The band edge of a layered potential

(a) A particle on the line has H = −d²/dx² + V (ħ²/2m = 1). V is periodic, and each period has layers of widths w = (1/2, 1, 1, 1/4) and heights h = (0, 16, 1, 2). Enclose the bottom E₀ of the spectrum.
(b) As in (a), with h = (0, 16, 1, 6).

Bounds are rounded outwards (lower ones down, upper ones up), the free gap is rounded down, and the rank-one test's sum is rounded up. Percentages come from the rounded numbers as printed.

(a) The bottom belongs to a periodic function, and H ≥ V + W′ − W² for any W. The mean of V is μ = (16 + 1 + 1/2)/(11/4) = 70/11, an upper bound. With W′ = μ − V, W passes the interfaces at 0, 35/11, −71/11, −12/11, 0 plus a constant, so centring it gives E₀ ≥ 70/11 − (53/11)² = −2039/121 > −16.852, no better than min V.

On one period −d²/dx² ≥ Δ(1 − |1⟩⟨1|), with Δ ≤ 4π²/(Σw)², the free gap, and |1⟩ the normalized constant. By Cauchy–Schwarz, H ≥ E if E < Δ and Σw/(h + Δ − E) ≤ Σw/Δ. Here 64π²/121 > 26/5 = Δ, and E = 9/4 passes the rank-one test: 10/59 + 20/379 + 20/79 + 5/99 ≤ 0.526 ≤ 55/104. So E₀ ≥ 9/4 = 2.25.

For an upper bound let g be periodic with mean zero and g″ = V − μ, so that ∫Vg = −∫g′². At depth t in each layer, the first-order correction is
  g = 9/8 − 19t/11 − 35t²/11: ∫g′² = 4303/726, ∫g² = 9667/46464
  g = −47/88 − 54t/11 + 53t²/11: ∫g′² = 2812/363, ∫g² = 237103/116160
  g = −5/8 + 52t/11 − 59t²/22: ∫g′² = 2389/363, ∫g² = 128023/116160
  g = 125/88 − 7t/11 − 24t²/11: ∫g′² = 181/484, ∫g² = 195797/464640
In all ∫g′² = 2723/132, ∫g² = 159361/42240 and ∫(V − μ)g² = 38461/3630. So 1 + (1/2)g gives E₀ ≤ 70/11 + (−2723/176 + 38461/14520)/(11/4 + 159361/168960) < 2.892.

So 2.250 ≤ E₀ ≤ 2.892, a gap of 18% of the depth below V's mean (3.52). Numerically (uncertified) E₀ ≈ 2.8477. On the same scale the lower bounds −16.852 and 2.250 miss it by 560% and 17%, and the upper bounds 6.364 and 2.892 by 100% and 1.3%.

(b) The mean of V is μ = (16 + 1 + 3/2)/(11/4) = 74/11, an upper bound. With W′ = μ − V, W passes the interfaces at 0, 37/11, −65/11, −2/11, 0 plus a constant, so centring it gives E₀ ≥ 74/11 − (51/11)² = −1787/121 > −14.77, no better than min V.

Here 64π²/121 > 26/5 = Δ, and E = 7/3 passes the rank-one test: 15/86 + 15/283 + 15/58 + 15/532 ≤ 0.515 ≤ 55/104. So E₀ ≥ 7/3 > 2.33.

At depth t in each layer, the first-order correction is
  g = 21/22 − 14t/11 − 37t²/11: ∫g′² = 3511/726, ∫g² = 9077/58080
  g = −23/44 − 51t/11 + 51t²/11: ∫g′² = 867/121, ∫g² = 17401/9680
  g = −23/44 + 51t/11 − 63t²/22: ∫g′² = 711/121, ∫g² = 9821/9680
  g = 5/4 − 12t/11 − 4t²/11: ∫g′² = 127/363, ∫g² = 17869/58080
In all ∫g′² = 401/22, ∫g² = 2883/880 and ∫(V − μ)g² = 23191/2420. So 1 + (1/2)g gives E₀ ≤ 74/11 + (−1203/88 + 23191/9680)/(11/4 + 2883/3520) < 3.57.

So 2.33 ≤ E₀ ≤ 3.57, a gap of 39% of the depth below V's mean (3.22). Numerically (uncertified) E₀ ≈ 3.510. On the same scale the lower bounds −14.77 and 2.33 miss it by 568% and 37%, and the upper bounds 6.73 and 3.57 by 100% and 1.9%.